Ground-space overlaps and the gap of a 5-state chain with a matrix-product ground state

On an infinite chain with the states |0⟩, |1⟩, |2⟩, |3⟩, |4⟩, Ω has amplitudes ⋯A(s₁)A(s₂)⋯, where
A(0) = [[0,0,0], [0,0,0], [0,0,1]]
A(1) = [[1,0,0], [0,2,0], [0,0,0]]
A(2) = [[0,0,0], [0,0,0], [0,1,0]]
A(3) = [[0,0,1], [1,0,0], [0,1,0]]
A(4) = [[0,2,0], [0,0,1], [1,0,0]]
In H = Σhᵢ, each h projects 2 adjacent sites on the kernel of their density matrix in Ω. Bound the bulk gap Δ.

All bounds are rounded outwards (lower ones down, upper ones up). Percentages come from the printed bounds.

The entries of A(s₁)A(s₂) give the 2-site states that occur in Ω:
(1,1): |11⟩ + |34⟩ + 2|43⟩
(1,2): 2|14⟩ + |32⟩ + |33⟩ + 4|41⟩
(1,3): |13⟩ + |30⟩ + 2|44⟩
(2,1): 2|13⟩ + |31⟩ + |44⟩
(2,2): 4|11⟩ + 2|34⟩ + |42⟩ + |43⟩
(2,3): 2|14⟩ + |33⟩ + |40⟩
(3,1): |04⟩ + |23⟩ + |33⟩ + |41⟩
(3,2): |02⟩ + |03⟩ + 2|21⟩ + 2|31⟩ + 2|44⟩
(3,3): |00⟩ + |24⟩ + |34⟩ + |43⟩
They span 9 of 25 dimensions. Products of length 2 span all 3×3 matrices and 3 sites have exactly 9 zero-energy states. So on any longer stretch those differ only by their end indices, and Ω is the infinite chain's only one.

Lower bounds. Let εₘ be the least nonzero level of m consecutive terms with open ends. Terms more than 1 apart commute, so their products are ≥ 0, and ‖h‖ ≤ 1. Squaring the block and adding its translates, as Knabe did, then gives Δ ≥ (mεₘ − 1)/(m − 1), which no length below makes positive. A semidefinite program also finds a γ for which H² − γH splits into positive m-term pieces and positive distant products, so Δ ≥ γ.
m | largest matrix | εₘ ≥ | unknowns in the program | γ | seconds
2 | 40 | 0.0636 | 31 | fails (≈ −0.48) | 0.09
3 | 205 | 0.0659 | 2007 | 0.00632 | 7

The transfer map E(X) = ΣA(s)XA(s)ᵀ is [[1,4,1], [1,4,1], [1,2,1]] on X₁₁,X₂₂,X₃₃ and [[2,2,1], [1,0,1], [2,1,0]] on X₁₂,X₂₃,X₃₁ (likewise transposed). From x(x² − 6x + 2)(x³ − 2x² − 5x − 3)² = 0 its top eigenvalue is λ = 3 + √7, with left eigenvector L = diag(1, 3.646, 1) and right R = diag(1, 1, 0.6458). The next in modulus is 3.61, so the correlation length is 2.24.

Inner products of n-site ground states are entries of Eⁿ, here block by block:
E²: [[6,22,6], [6,22,6], [4,14,4]]; [[8,5,4], [4,3,1], [5,4,3]]
E³: [[34,124,34], [34,124,34], [22,80,22]]; [[29,20,13], [13,9,7], [20,13,9]]
They fix δ = ‖G_XY G_YZ − G_XYZ‖, where G projects on the zero-energy states of adjacent stretches X, Y, Z. Following Fannes, Nachtergaele and Werner, cover the chain by blocks XY of m terms, s = |X| = |Z| sites apart. Each is at least εₘ(1 − G), and those projectors add up to an operator with gap at least 1 − 2δ. Averaging over the s placements gives Δ ≥ (s/m)εₘ(1 − 2δ):
2+1+2 sites: δ ≤ 0.868, no bound
2+2+2 sites: δ ≤ 0.473, Δ ≥ (2/3)·0.0659·0.054 ≥ 0.00237
Nachtergaele's martingale method instead sorts an excitation by the leftmost site Z at which it leaves the ground space. If YZ has n sites and m terms, X is infinite and δ√n < 1, then Δ ≥ εₘ(1 − δ√n)²/m:
∞+2+1 sites: δ ≤ 0.462, δ√3 ≤ 0.801, Δ ≥ 0.0636·0.199²/2 ≥ 0.00125
∞+3+1 sites: δ ≤ 0.294, δ√4 ≤ 0.588, Δ ≥ 0.0659·0.412²/3 ≥ 0.00372

One site has density matrix [[0.022,0,0,0,0], [0,0.522,0,0,0], [0,0,0.033,0.033,0], [0,0,0.033,0.177,0], [0,0,0,0,0.246]]. A single mode Σₓe^(ikx)(Oₓ − ⟨O⟩)Ω is orthogonal to Ω, so Δ is at most its energy f/S, where f and S are the Fourier sums over all x of ⟨O₀†HOₓ⟩ and of the connected Cₓ = ⟨O₀†Oₓ⟩. Cₓ and S come from unrounded values. The 9 best distinct bounds from the |s⟩⟨t|, with k the best multiple of π/2 or π/3 for each O:
O | ⟨O⟩ | C₀, C₁, C₂ | f | k | S | Δ ≤
|1⟩⟨1| | 0.522 | 0.250, 0.0797, 0.00612 | 0.193 + 0.0990 cos k | 0 | 0.422 | 0.692
|1⟩⟨2| | 0 | 0.0335, 0, 0 | 0.017071 | 0 | 0.033473 | 0.510
|1⟩⟨3| | 0 | 0.177, 0.0432, 0.0501 | 0.0869 − 0.00125 cos k | 0 | 0.517 | 0.166
|1⟩⟨4| | 0 | 0.246, 0.0474, 0.0572 | 0.149 − 0.0156 cos k | 0 | 0.655 | 0.204
|3⟩⟨1| | 0 | 0.522, 0.0432, 0.0501 | 0.3675 − 0.1226 cos k | 0 | 0.8619 | 0.285
|3⟩⟨4| | 0 | 0.246, 0.0589, 0.0199 | 0.2316 + 0.03054 cos k | 0 | 0.4868 | 0.539
|4⟩⟨1| | 0 | 0.522, 0.0474, 0.0572 | 0.213 − 0.0405 cos k | 0 | 0.931 | 0.186
|4⟩⟨2| | 0 | 0.0335, 0, 0.00210 | 0.0168 − 0.000543 cos k | 0 | 0.0455 | 0.358
|4⟩⟨3| | 0 | 0.177, 0.0589, 0.0199 | 0.09780 + 0.009165 cos k | 0 | 0.4178 | 0.257
Optimizing a plane wave of one tensor that replaces the A's on 1, 2, 3 sites (36, 180, 900 parameters, 8 s) gives Δ ≤ 0.0268, 0.0244, 0.0241 at k = 0.

So 0.00632 ≤ Δ ≤ 0.0241, a width of 74% of the upper bound. Overlapping blocks reach 9.8% of the upper bound, and the martingale method 15%.